Raising a lower bound one three-body moment at a time: the out-of-plane π electrons of propynal with its C2–C3 bond stretched to 1.85 Å

Propynal (C₃H₂O, SMILES C#CC=O, with its heavy atoms numbered from the left), with its C2–C3 bond stretched from 1.43 to 1.85 Å. Bond lengths in Å: C1–C2, C3–O 1.20. We keep 4 electrons in 4 localized RHF/6-31G orbitals, and freeze the other 24. Filled in the mean field: 1 = π(C3–O), 2 = π(C1–C2). Empty: 3 = π*(C3–O), 4 = π*(C1–C2).

Let a_p and b_p remove an up and a down electron from orbital p, and E_pq = a_p†a_q + b_p†b_q. Then H = Σ h_pq E_pq + ½ Σ (pq|rs) (E_pq E_rs − δ_qr E_ps) is defined by these rounded integrals, with h_pq = h_qp and (pq|rs) = (qp|rs) = (rs|pq). Any others are set to zero. That can drop small repulsion integrals, apart from their mean field, which we add to h. With that and the rounding, this H is only a model of the active space. Energies are in millihartree.
h11 = −1503, h22 = −1244, h33 = −1135, h44 = −886, h12 = −23, h13 = 45, h14 = −5, h23 = −14, h24 = 72, h34 = 44
(11|11) = 574, (11|22) = 179, (11|33) = 530, (11|44) = 182, (22|22) = 470, (22|33) = 202, (22|44) = 482, (33|33) = 559, (33|44) = 206, (44|44) = 517
(12|12) = 2, (13|13) = 168, (14|14) = 2, (23|23) = 6, (24|24) = 140, (34|34) = 3
(11|12) = 5, (11|13) = −96, (11|14) = 21, (11|23) = 27, (11|24) = −34, (11|34) = −2, (22|12) = −8, (22|13) = 26, (22|14) = −11, (22|23) = −29, (22|24) = −4, (22|34) = 9, (33|12) = 11, (33|13) = −2, (33|14) = 17, (33|23) = 30, (33|24) = −43, (33|34) = 3, (44|12) = −8, (44|13) = 28, (44|14) = −12, (44|23) = −30, (44|34) = 9
(12|13) = 11, (12|23) = 2, (12|24) = −7, (13|14) = −6, (13|23) = 3, (13|24) = −9, (13|34) = 9, (14|23) = 2, (14|24) = −5, (24|34) = −14

E₀ is the lowest energy of this finite-basis H for N↑ = 2 up and N↓ = 2 down electrons. Write u_p = a_p†a_p and d_p = b_p†b_p for the occupations. ⟨H⟩ is linear in the moments, the expectation values of normal-ordered products, which make up the reduced density matrices (RDMs). As H is real, we can take the state to be real, so that a product and its adjoint have the same moment. We also average every state over exchanging up and down, so that ⟨d1⟩ = ⟨u1⟩ and so on. Minimizing ⟨H⟩ over all values of the moments that meet a chosen set of necessary conditions is a semidefinite program, and gives a lower bound (the variational 2-RDM method, or bootstrap).

The N-representability conditions that we impose are:
- Sum rules: ⟨(N↑ − 2)X⟩ = ⟨(N↓ − 2)X⟩ = 0, where X is 1, a_p†a_q or b_p†b_q.
- Products of occupations have the moments of some probability distribution over determinants. Any other moment has the box bounds ±0.5.
- The square O†O has ⟨O†O⟩ ≥ 0 for every real combination O of the operators in a chosen basis, so that their moment matrix ⟨A†B⟩ is positive semidefinite. It has a block for each way of changing N↑ and N↓, up to exchanging them: a†a (with b†b and 1), a†b, aa, ba, a†a†, a†b†, a and a†. Complete blocks give the P (pair), Q (hole pair) and G (particle–hole) conditions.

This H is small enough to diagonalize, so we do that first. To make a trial state, we take the main kets of the exact lowest state, and optimize and round their amplitudes. This trial state, which we don't normalize, gives an upper bound. In its kets, pq creates the singlet pair a_p†b_q† + a_q†b_p†, and pp creates a_p†b_p†.
ψ = 200|11 22⟩ − 42|22 33⟩ − 35|11 44⟩ + 7|13 22⟩ + 7|33 44⟩ + 3|22 34⟩ − 2|11 23⟩ + 2|11 34⟩ − 2|12 44⟩ + |13 24⟩ − |13 44⟩
Its energy is U ≈ −3798.691, and its correlation energy, counted from its first ket, is 61. The orbitals hold 1.91, 1.94, 0.09 and 0.06 electrons. By the gap we mean U minus the lower bound, and by a gain or loss a rise or fall of the lower bound.

Let T be a product that moves one or two electrons, and let Π project on a pattern of occupations of some spin orbitals that T leaves alone, its spectators. The Cauchy–Schwarz inequality gives |⟨ΠT⟩| ≤ √(⟨ΠT†T⟩⟨ΠTT†⟩), which is the condition from a 2×2 moment matrix. For T = a1†a2, say, T†T = u2(1 − u1) and TT† = u1(1 − u2). So the right side has the probabilities of the determinants that ΠT acts on and leads to, and our distribution gives both. With one spectator for a T that moves two electrons, or two for a T that moves one, the left sides for all the patterns share a single new three-body moment z: the average of T times the spectators' occupations. Each confines z to an interval, and if the intervals don't meet, the minimizer is ruled out.

We start with these operators in the basis:
Complete blocks: a†a, a†b
The bound is then −3801.003.

At each step we add one three-body moment with its inequalities. A candidate's conflict is the highest lower end of its intervals minus the lowest upper end, which is never positive in a true state. We work it out for every new moment whose patterns can all occur. Where it is positive, we shortlist the moments with the largest conflicts, the best by a cheap score that uses ψ, and a few at random. We try each candidate by solving again, and keep the best. Those that we show or work through are picked afterwards: the winner, and a random sample of the others. Choices are made before rounding, and ties or very near ties are broken arbitrarily. Gains, losses and computed bounds follow from the rounded gaps, so a very small gain or loss shows as zero. Moments, matrix entries, weights and other diagnostics are each rounded from unrounded values, so they can disagree in the last digits, or show as zero when small. Numbers are computed in floating point unless they are called proved. Proved bounds are rounded outwards, and the windows between them come from the printed numbers, as do percentages. By the minimizer we mean the optimal moments, taken near their analytic centre if they aren't unique.

Step 1. The gap is 2.312. We try 15 candidates, and show 6.
The off-diagonal moments that lower the minimizer's energy most, relative to ψ, are ⟨d2a2†a3⟩ = 0.008 (−0.009 in ψ; coefficient −116 in ⟨H⟩, counting every term with this moment), ⟨d1a1†a4⟩ = −0.020 (0.000 in ψ; coefficient 84 in ⟨H⟩), ⟨a2†b2†b4a4⟩ = −0.175 (−0.169 in ψ; coefficient 280 in ⟨H⟩) and ⟨a2†b2†b3a3⟩ = −0.13 (0.00 in ψ; coefficient 12 in ⟨H⟩).
The minimizer's likeliest determinants, leaving out mirror images, have these probabilities (and in ψ): u1u2d1d2 0.94 (0.93), u2u3d2d3 0.027 (0.041), u3u4d3d4 0.016 (0.0011), u1u4d1d4 0.013 (0.028), u1u3d1d4 0.0011 (0.0001), u1u2d2d3 0.0007 (0.0011), u1u4d3d4 0.0007 (0.0000).
Take T = a2†b2†b4a4 and z = ⟨u1T⟩. The minimizer has ⟨T⟩ = −0.175 (−0.169 in ψ; coefficient 280 in ⟨H⟩).
For u1 = 1, |z| ≤ √(0.0133 × 0.938) = 0.112.
For u1 = 0, |⟨T⟩ − z| ≤ √(0.0168 × 0.028) = 0.022, so −0.197 ≤ z ≤ −0.153.
The conflict is 0.041, and adding z gains 0.835.
Other candidates:
T | spectators | conflict | gain
a1†a3 | u2, d1 | 0.0058 | 0.005
a3†a4 | u2, d1 | 0.0053 | 0.368
a1†b1†b3a3 | u4 | 0.030 | 0.422
a1†b1†b4a4 | u2 | 0.11 | 0.262
a2†b2†b3a3 | u4 | 0.11 | 0.575
We keep T = a2†b2†b4a4 with spectator u1.

Step 2. The gap is 1.477. We try 15 candidates, and show 7.
(a) Take T = a1†a3 and z = ⟨d1d2T⟩. The minimizer has ⟨T⟩ = 0.0276 (0.0263 in ψ; coefficient 180 in ⟨H⟩), ⟨d1T⟩ = 0.0355 (0.0332 in ψ; coefficient −384 in ⟨H⟩) and ⟨d2T⟩ = 0.0270 (0.0256 in ψ; coefficient 104 in ⟨H⟩).
For d1 = 1 and d2 = 1, |z| ≤ √(0.000726 × 0.923) = 0.0259.
For d1 = 1 and d2 = 0, |⟨d1T⟩ − z| ≤ √(0.00144 × 0.0289) = 0.0065, so 0.0290 ≤ z ≤ 0.0420.
For d1 = 0 and d2 = 1, |⟨d2T⟩ − z| ≤ √(0.0409 × 0.00104) = 0.0065, so 0.0205 ≤ z ≤ 0.0335.
For d1 = 0 and d2 = 0, |⟨T⟩ − ⟨d1T⟩ − ⟨d2T⟩ + z| ≤ √(0.0021 × 0.00054) = 0.0011, so 0.0338 ≤ z ≤ 0.0360.
The conflict is 0.0079, and adding z gains 0.001.
(b) Take T = a1†b1†b4a3 and z = ⟨u2T⟩. The minimizer has ⟨T⟩ = 0.0175 (0.014 in ψ; coefficient −24 in ⟨H⟩).
For u2 = 1, |z| ≤ √(0 × 0.92) = 0.0000.
For u2 = 0, |⟨T⟩ − z| ≤ √(0.0021 × 0.000023) = 0.0002, so 0.0173 ≤ z ≤ 0.0177.
The conflict is 0.0173, and adding z gains 0.002.
Other candidates:
T | spectators | conflict | gain
a1†a3 | d3, d4 | 0.0081 | 0.001
a1†a2†a4a3 | d2 | 0.013 | 0.001
a3†a4 | u1, d2 | 0.0046 | 0.212
a1†b2†b4a4 | u3 | 0.016 | 0.153
a2†b2†b3a3 | u1 | 0.040 | 0.252
We keep T = a2†b2†b3a3 with spectator u1.

Step 3. The gap is 1.225. We try 14 candidates, and show 10.
Take T = a1†b1†b4a4 and z = ⟨u2T⟩. The minimizer has ⟨T⟩ = −0.032 (0.000 in ψ; coefficient 4 in ⟨H⟩).
For u2 = 1, |z| ≤ √(0 × 0.92) = 0.000.
For u2 = 0, |⟨T⟩ − z| ≤ √(0.00079 × 0.00070) = 0.001, so −0.033 ≤ z ≤ −0.031.
The conflict is 0.031, and adding z gains 0.081.
Other candidates:
T | spectators | conflict | gain
a1†a3 | u2, d3 | 0.016 | 0.000
a1†a3 | u4, d1 | 0.016 | 0.000
a1†a3 | u4, d3 | 0.016 | 0.000
a1†a3 | d1, d4 | 0.013 | 0.000
a1†a3 | d2, d3 | 0.033 | 0.000
a1†a3 | d3, d4 | 0.034 | 0.002
a2†a3 | d2, d3 | 0.00048 | 0.003
a1†b1†b4a3 | u2 | 0.018 | 0.044
a1†b1†b4a4 | u3 | 0.031 | 0.081
We keep T = a1†b1†b4a4 with spectator u2.

Step 4. The gap is 1.144. We try 15 candidates, and show 7.
The minimizer's likeliest determinants, leaving out mirror images, have these probabilities (and in ψ): u1u2d1d2 0.92 (0.93), u2u3d2d3 0.041 (0.041), u1u4d1d4 0.029 (0.028), u3u4d3d4 0.0020 (0.0011), u1u2d2d3 0.0012 (0.0011), u1u2d1d3 0.0007 (0.0001), u1u3d3d4 0.0005 (0.0000).
(a) Take T = a2†a3 and z = ⟨d1d4T⟩. The minimizer has ⟨T⟩ = −0.00489 (−0.009 in ψ; coefficient −56 in ⟨H⟩), ⟨d1T⟩ = −0.00555 (−0.009 in ψ; coefficient 108 in ⟨H⟩) and ⟨d4T⟩ = 0.00116 (0.0000 in ψ; coefficient −120 in ⟨H⟩).
For d1 = 1 and d4 = 1, |z| ≤ √(0.000000000044 × 0) = 0.00000.
For d1 = 1 and d4 = 0, |⟨d1T⟩ − z| ≤ √(0.001243 × 0.9230) = 0.03387, so −0.03942 ≤ z ≤ 0.02832.
For d1 = 0 and d4 = 1, |⟨d4T⟩ − z| ≤ √(0.0026 × 0.0000091) = 0.00015, so 0.00101 ≤ z ≤ 0.00131.
For d1 = 0 and d4 = 0, |⟨T⟩ − ⟨d1T⟩ − ⟨d4T⟩ + z| ≤ √(0 × 0.0012) = 0.00000, so 0.00050 ≤ z ≤ 0.00050.
The conflict is 0.00101, and adding z gains 0.029.
(b) Take T = a1†b1†b4a3 and z = ⟨d2T⟩. The minimizer has ⟨T⟩ = 0.0194 (0.014 in ψ; coefficient −24 in ⟨H⟩).
For d2 = 1, |z| ≤ √(0 × 0.92) = 0.0000.
For d2 = 0, |⟨T⟩ − z| ≤ √(0.0020 × 0.00072) = 0.0012, so 0.0182 ≤ z ≤ 0.0206.
The conflict is 0.0182, and adding z gains 0.124.
Other candidates:
T | spectators | conflict | gain
a2†a4 | d1, d2 | 0.0048 | 0.004
a1†a2†a4a3 | d2 | 0.014 | 0.030
a1†a2†a4a3 | d3 | 0.013 | 0.001
a1†b1†b4a3 | u2 | 0.019 | 0.063
a1†b2†b4a4 | d3 | 0.016 | 0.001
We keep T = a1†b1†b4a3 with spectator d2.

Step 5. The gap is 1.020. We try 14 candidates, and show 10.
(a) Take T = a1†a4 and z = ⟨d1d3T⟩. The minimizer has ⟨T⟩ = −0.0095 (0.001 in ψ; coefficient −20 in ⟨H⟩), ⟨d1T⟩ = −0.0111 (0.000 in ψ; coefficient 84 in ⟨H⟩) and ⟨d3T⟩ = 0.0004 (0.00049 in ψ; coefficient 68 in ⟨H⟩).
For d1 = 1 and d3 = 1, |z| ≤ √(0.00055 × 0.00054) = 0.0005.
For d1 = 1 and d3 = 0, |⟨d1T⟩ − z| ≤ √(0 × 0.92) = 0.0000, so −0.0111 ≤ z ≤ −0.0111.
For d1 = 0 and d3 = 1, |⟨d3T⟩ − z| ≤ √(0.0024 × 0.00174) = 0.0020, so −0.0016 ≤ z ≤ 0.0024.
For d1 = 0 and d3 = 0, |⟨T⟩ − ⟨d1T⟩ − ⟨d3T⟩ + z| ≤ √(0.000041 × 0.000048) = 0.0000, so −0.0012 ≤ z ≤ −0.0012.
The conflict is 0.0106, and adding z gains 0.030.
(b) Take T = a1†a4 and z = ⟨d2d3T⟩. The minimizer has ⟨T⟩ = −0.0095 (0.001 in ψ; coefficient −20 in ⟨H⟩), ⟨d2T⟩ = −0.0093 (0.001 in ψ; coefficient −44 in ⟨H⟩) and ⟨d3T⟩ = 0.0004 (0.00049 in ψ; coefficient 68 in ⟨H⟩).
For d2 = 1 and d3 = 1, |z| ≤ √(0.00020 × 0.0012) = 0.0005.
For d2 = 1 and d3 = 0, |⟨d2T⟩ − z| ≤ √(0.0000413 × 0.92) = 0.0062, so −0.0155 ≤ z ≤ −0.0031.
For d2 = 0 and d3 = 1, |⟨d3T⟩ − z| ≤ √(0.0028 × 0.00104) = 0.0017, so −0.0013 ≤ z ≤ 0.0021.
For d2 = 0 and d3 = 0, |⟨T⟩ − ⟨d2T⟩ − ⟨d3T⟩ + z| ≤ √(0 × 0) = 0.0000, so 0.0006 ≤ z ≤ 0.0006.
The conflict is 0.0037, and adding z gains 0.008.
Other candidates:
T | spectators | conflict | gain
a1†a4 | u3, d3 | 0.0094 | 0.034
a1†a4 | d1, d2 | 0.011 | 0.046
a2†a4 | d1, d2 | 0.0048 | 0.004
a2†a4 | d3, d4 | 0.0048 | 0.004
a1†b2†b4a4 | u2 | 0.0094 | 0.048
a1†b2†b4a4 | u3 | 0.0094 | 0.048
a1†b2†b4a4 | d1 | 0.015 | 0.001
a1†b2†b4a4 | d3 | 0.015 | 0.001
We keep T = a1†b2†b4a4 with spectator u2.

Step 6. The gap is 0.972. We try 14 candidates, and show 6.
(a) Take T = a1†b1†b4a3 and z = ⟨u4T⟩. The minimizer has ⟨T⟩ = 0.0161 (0.0136 in ψ; coefficient −24 in ⟨H⟩).
For u4 = 1, |z| ≤ √(0.0021 × 0) = 0.0000.
For u4 = 0, |⟨T⟩ − z| ≤ √(0.0000727 × 0.92) = 0.0082, so 0.0079 ≤ z ≤ 0.0243.
The conflict is 0.0079, and adding z gains 0.029.
(b) Take T = a1†b4†b2a3 and z = ⟨u4T⟩. The minimizer has ⟨T⟩ = −0.0056 (−0.002 in ψ; coefficient −36 in ⟨H⟩).
For u4 = 1, |z| ≤ √(0 × 0.029) = 0.0000.
For u4 = 0, |⟨T⟩ − z| ≤ √(0.042 × 0) = 0.0000, so −0.0056 ≤ z ≤ −0.0056.
The conflict is 0.0056, and adding z gains 0.063.
Other candidates:
T | spectators | conflict | gain
a1†a4 | u2, d3 | 0.0091 | 0.033
a1†a4 | u3, d3 | 0.0091 | 0.033
a2†a4 | d3, d4 | 0.0048 | 0.004
a1†b2†b4a4 | d3 | 0.012 | 0.001
We keep T = a1†b4†b2a3 with spectator u4.

Step 7. The gap is 0.909. We try 15 candidates, and show 10.
The minimizer's likeliest determinants, leaving out mirror images, have these probabilities (and in ψ): u1u2d1d2 0.92 (0.93), u2u3d2d3 0.041 (0.041), u1u4d1d4 0.029 (0.028), u3u4d3d4 0.0019 (0.0011), u1u2d2d3 0.0014 (0.0011), u1u2d1d3 0.0004 (0.0001), u1u3d3d4 0.0003 (0.0000).
Take T = a1†b2†b4a4 and z = ⟨d3T⟩. The minimizer has ⟨T⟩ = 0.0131 (0.009 in ψ; coefficient −20 in ⟨H⟩).
For d3 = 1, |z| ≤ √(0.0020 × 0.00138) = 0.0017.
For d3 = 0, |⟨T⟩ − z| ≤ √(0 × 0.92) = 0.0000, so 0.0131 ≤ z ≤ 0.0131.
The conflict is 0.0114, and adding z gains 0.000.
Other candidates:
T | spectators | conflict | gain
a1†a2 | u4, d3 | 0.0028 | 0.113
a1†a2 | d2, d3 | 0.00092 | 0.004
a1†a4 | u2, d3 | 0.0083 | 0.027
a1†a4 | d1, d2 | 0.0092 | 0.010
a1†a4 | d1, d3 | 0.0092 | 0.024
a3†a4 | u1, d2 | 0.0025 | 0.129
a3†a4 | u2, d2 | 0.0025 | 0.129
a1†b2†b4a4 | d1 | 0.011 | 0.000
a2†b4†b3a4 | u3 | 0.00022 | 0.002
We keep T = a3†a4 with spectators u1 and d2.

Step 8. The gap is 0.780. We try 17 candidates, and show 7.
Take T = a1†b3†b4a4 and z = ⟨u2T⟩. The minimizer has ⟨T⟩ = −0.0069 (0.000 in ψ; coefficient 0 in ⟨H⟩).
For u2 = 1, |z| ≤ √(0 × 0.0015) = 0.0000.
For u2 = 0, |⟨T⟩ − z| ≤ √(0.00010 × 0.000027) = 0.0001, so −0.0070 ≤ z ≤ −0.0068.
The conflict is 0.0068, and adding z gains 0.051.
Other candidates:
T | spectators | conflict | gain
a1†a2 | u3, d3 | 0.0021 | 0.032
a1†a2 | u4, d3 | 0.0021 | 0.032
a1†a4 | u3, d3 | 0.0060 | 0.007
a1†b1†b3a3 | u4 | 0.0011 | 0.044
a2†b2†b4a3 | d1 | 0.0092 | 0.000
a1†b3†b4a4 | u3 | 0.0068 | 0.051
We keep T = a1†b3†b4a4 with spectator u2.

Step 9. The gap is 0.729. We try 17 candidates, and show 7.
Take T = a1†a3 and z = ⟨d3d4T⟩. The minimizer has ⟨T⟩ = 0.0277 (0.0263 in ψ; coefficient 180 in ⟨H⟩), ⟨d3T⟩ = −0.0075 (−0.0070 in ψ; coefficient −8 in ⟨H⟩) and ⟨d4T⟩ = 0.0004 (0.00065 in ψ; coefficient 112 in ⟨H⟩).
For d3 = 1 and d4 = 1, |z| ≤ √(0.0010 × 0.00085) = 0.0009.
For d3 = 1 and d4 = 0, |⟨d3T⟩ − z| ≤ √(0.0416 × 0.00075) = 0.0056, so −0.0131 ≤ z ≤ −0.0019.
For d3 = 0 and d4 = 1, |⟨d4T⟩ − z| ≤ √(0.00131 × 0.0283) = 0.0061, so −0.0057 ≤ z ≤ 0.0065.
For d3 = 0 and d4 = 0, |⟨T⟩ − ⟨d3T⟩ − ⟨d4T⟩ + z| ≤ √(0.000549 × 0.925) = 0.0225, so −0.0573 ≤ z ≤ −0.0123.
The conflict is 0.0114, and adding z gains 0.000.
Other candidates:
T | spectators | conflict | gain
a1†a3 | u2, d3 | 0.0047 | 0.000
a1†a3 | u4, d3 | 0.0047 | 0.000
a1†a4 | u2, d3 | 0.0061 | 0.007
a1†a4 | d1, d2 | 0.0076 | 0.001
a1†b1†b4a2 | d2 | 0.0046 | 0.020
a1†b3†b2a4 | u3 | 0.00054 | 0.003
We keep T = a1†b1†b4a2 with spectator d2.

Step 10. The gap is 0.709. We try 17 candidates, and show 10.
The minimizer's likeliest determinants, leaving out mirror images, have these probabilities (and in ψ): u1u2d1d2 0.92 (0.93), u2u3d2d3 0.041 (0.041), u1u4d1d4 0.028 (0.028), u3u4d3d4 0.0009 (0.0011), u1u4d3d4 0.0009 (0.0000), u1u2d2d3 0.0005 (0.0011), u2u3d2d4 0.0003 (0.0002).
(a) Take T = a1†a2 and z = ⟨u4d1T⟩. The minimizer has ⟨T⟩ = 0.00306 (0.0018 in ψ; coefficient −92 in ⟨H⟩), ⟨d1T⟩ = 0.00313 (0.0019 in ψ; coefficient 20 in ⟨H⟩) and ⟨u4T⟩ = 0.00237 (0.0016 in ψ; coefficient −12 in ⟨H⟩).
For u4 = 1 and d1 = 1, |z| ≤ √(0.0000776 × 0.0283) = 0.00148.
For u4 = 1 and d1 = 0, |⟨u4T⟩ − z| ≤ √(0.000421 × 0.00088) = 0.00061, so 0.00176 ≤ z ≤ 0.00298.
For u4 = 0 and d1 = 1, |⟨d1T⟩ − z| ≤ √(0.00059 × 0.000150) = 0.00030, so 0.00283 ≤ z ≤ 0.00343.
For u4 = 0 and d1 = 0, |⟨T⟩ − ⟨d1T⟩ − ⟨u4T⟩ + z| ≤ √(0.0416 × 0.0004131) = 0.00415, so −0.00171 ≤ z ≤ 0.00659.
The conflict is 0.00135, and adding z gains 0.013.
(b) Take T = a1†b2†b4a2 and z = ⟨d1T⟩. The minimizer has ⟨T⟩ = 0.00040 (0.0000 in ψ; coefficient −28 in ⟨H⟩).
For d1 = 1, |z| ≤ √(0.000010 × 0.00026) = 0.00005.
For d1 = 0, |⟨T⟩ − z| ≤ √(0.00018 × 0.000042) = 0.00009, so 0.00031 ≤ z ≤ 0.00049.
The conflict is 0.00026, and adding z gains 0.001.
Other candidates:
T | spectators | conflict | gain
a1†a3 | u2, d1 | 0.010 | 0.000
a1†a3 | u2, d3 | 0.0051 | 0.000
a1†a3 | d2, d3 | 0.0035 | 0.000
a1†a3 | d3, d4 | 0.011 | 0.000
a1†a4 | u2, d3 | 0.0059 | 0.006
a1†a4 | d1, d2 | 0.0070 | 0.000
a2†a3 | d1, d4 | 0.00045 | 0.007
a1†b1†b2a2 | u3 | 0.010 | 0.009
We keep T = a1†a2 with spectators u4 and d1.

Step 11. The gap is 0.696. We try 18 candidates, and show 6.
(a) Take T = a1†a4 and z = ⟨d1d2T⟩. The minimizer has ⟨T⟩ = −0.0073 (0.001 in ψ; coefficient −20 in ⟨H⟩), ⟨d1T⟩ = −0.0080 (0.000 in ψ; coefficient 84 in ⟨H⟩) and ⟨d2T⟩ = −0.0071 (0.001 in ψ; coefficient −44 in ⟨H⟩).
For d1 = 1 and d2 = 1, |z| ≤ √(0.0000172 × 0.92) = 0.0040.
For d1 = 1 and d2 = 0, |⟨d1T⟩ − z| ≤ √(0.00040 × 0.00030) = 0.0003, so −0.0083 ≤ z ≤ −0.0077.
For d1 = 0 and d2 = 1, |⟨d2T⟩ − z| ≤ √(0.00046 × 0.0015) = 0.0008, so −0.0079 ≤ z ≤ −0.0063.
For d1 = 0 and d2 = 0, |⟨T⟩ − ⟨d1T⟩ − ⟨d2T⟩ + z| ≤ √(0.0018 × 0.00027) = 0.0007, so −0.0085 ≤ z ≤ −0.0071.
The conflict is 0.0037, and adding z gains 0.000.
(b) Take T = a1†b1†b3a3 and z = ⟨u2T⟩. The minimizer has ⟨T⟩ = −0.20164 (−0.2002 in ψ; coefficient 336 in ⟨H⟩).
For u2 = 1, |z| ≤ √(0.04061 × 0.9236) = 0.19367.
For u2 = 0, |⟨T⟩ − z| ≤ √(0.001750 × 0.02919) = 0.00715, so −0.20879 ≤ z ≤ −0.19449.
The conflict is 0.00082, and adding z gains 0.031.
Other candidates:
T | spectators | conflict | gain
a1†a4 | d3, d4 | 0.0035 | 0.000
a1†b1†b2a2 | u3 | 0.012 | 0.011
a1†b1†b2a2 | u4 | 0.012 | 0.011
a1†b3†b2a4 | u2 | 0.00095 | 0.005
We keep T = a1†b1†b3a3 with spectator u2.

With 11 three-body moments, the bound is −3799.356 and the gap is 0.665. We stop here to keep the program small. This is what each of the earlier moments is now worth:
T | spectators | gain when added | loss if removed now
a2†b2†b4a4 | u1 | 0.835 | 0.052
a2†b2†b3a3 | u1 | 0.252 | 0.258
a1†b1†b4a4 | u2 | 0.081 | 0.111
a1†b1†b4a3 | d2 | 0.124 | 0.000
a1†b2†b4a4 | u2 | 0.048 | 0.086
a1†b4†b2a3 | u4 | 0.063 | 0.042
a3†a4 | u1, d2 | 0.129 | 0.150
a1†b3†b4a4 | u2 | 0.051 | 0.059
a1†b1†b4a2 | d2 | 0.020 | 0.017
a1†a2 | u4, d1 | 0.013 | 0.000
Adding all the 229 other such moments whose patterns can all occur would leave a gap of 0.568.
For comparison, complete P, Q and G conditions with our distribution over determinants but none of these inequalities would leave a gap of 0.513. Adding the T1 and T2 conditions as well, ⟨O†O + OO†⟩ ≥ 0 for every cubic O, would leave 0.233.

The sum-of-squares certificate for the conditions that we chose, rounded to rational numbers and verified in exact arithmetic, proves E₀ ≥ −3799.357.

With the trial state, we have proved −3799.357 ≤ E₀ ≤ −3798.691, a window of 0.666, or 1.1% of ψ's correlation energy. Our earlier diagonalization gave E₀ ≈ −3798.924, so the lower bound is off by 0.433 and the upper by 0.233.